Extinction rate of a population with one-way infection, hopping and gap filling

Each site of an infinite chain is empty (0) or holds a particle (1). Strings of adjacent sites change as follows:
1 → 0 at rate 1
10 → 11 at rate 0.5
10 → 01 and 01 → 10 at rate 0.25 each
101 → 111 at rate 1
Bound the gap α above the empty state: the supremum of the rates at which the mean particle number decays exponentially from every finite start.

Bounds are rounded outwards (lower ones down, upper ones up). The percentage width comes from the printed bounds.

Let [w] count the occurrences of a pattern w, with * for any site, and let a prime denote the expected rate of change. Empty sites can be eliminated, as in [10] = [1] − [11]. Then
[1]′ = −0.5[1] − 0.5[11] + [1*1] − [111]
[11]′ = 0.5[1] − 3[11] + 3[1*1] − 2.5[111]
[1*1]′ = [11] − 3[1*1] − 0.5[111] + [1**1] + [1*11] + 0.5[11*1] − 2[1111]
[111]′ = 0.5[11] + 1.5[1*1] − 5.5[111] + 1.75[1*11] + 1.25[11*1] − 2.5[1111]

Lower bounds. These equations need not close. It is enough to find a combination F, at least a multiple of the particle number, with F′ ≤ −γF in every finite configuration; then α ≥ γ.
- F = [1] has F′ = −0.5[1] − 0.5[11] + [1*1] − [111]. On the configurations 1, 11, 101, 111, 1001, 1011, 1101, 1111, −F′/F is 0.50, 0.75, 0, 0.83, 0.50, 0.33, 0.33, 0.88. In general −F′ + 0.5F = 1.5[11] + [001] ≥ 0, which does not show decay.
- F = 3[1] − [11] = 2[1] + [01] has F′ = −2[1] + 1.5[11] − 0.5[111]. On the configurations 1, 11, 101, 111, 1001, 1011, 1101, 1111, −F′/F is 0.67, 0.50, 0.67, 0.50, 0.67, 0.56, 0.56, 0.50. In general −F′ − 0.5F = 0.5[010] ≥ 0, so α ≥ 0.5.
- F = 50[1] − 11[11] + 3[1*1] − 4[111] = 38[1] + 12[01] + [011] + 3[101] has F′ = −30.5[1] + 9[11] + 2[1*1] − 2[111] + 3[1**1] − 4[1*11] − 3.5[11*1] + 4[1111]. On the configurations 1, 11, 101, 111, 1001, 1011, 1101, 1111, −F′/F is 0.61, 0.58, 0.57, 0.58, 0.58, 0.57, 0.57, 0.58. In general −F′ − 0.53F = 0.41[1] + 0.98[11] + 3[0001] + 0.59[0010] + 0.03[0110] + 0.41[1011] + 0.5[1101] + 0.47[1111] ≥ 0, so α ≥ 0.53.

Upper bounds. Ending the process once its particles span more than 3 sites only speeds the decay. The shapes 1, 11, 101, 111 then have the generator G = [[−1.5,0.5,0,0], [2,−3,0.5,0.5], [2,0.5,−5,1.5], [0,2,1,−4]]. The vector f = (14, 20, 15, 17) has −Gf = (11, 16, 11.5, 13) ≤ 0.800f, so α ≤ 0.800. Widths 2, 4, 6, 9, 12 with f optimized give 1.00, 0.689, 0.616, 0.5946, 0.5922 (the last in 4 s).

An F with F′ ≥ −γF likewise gives α ≤ γ. Linear programs over the patterns up to each length, verified in integers, give:
length | α ≥ | α ≤ | seconds
1 | fails (≈ −0.50) | 1.00 | 0.3
2 | 0.500 | 0.634 | 0.2
3 | 0.549 | 0.5945 | 0.2
4 | 0.572 | 0.5925 | 0.2
5 | 0.581 | 0.5920 | 0.3
6 | 0.5864 | 0.5919 | 0.7
8 | 0.5905 | 0.5919 | 14

So 0.5905 ≤ α ≤ 0.5919, a width of 0.24% of the upper bound. Of the lengths tried, 2 is the first to prove exponential extinction.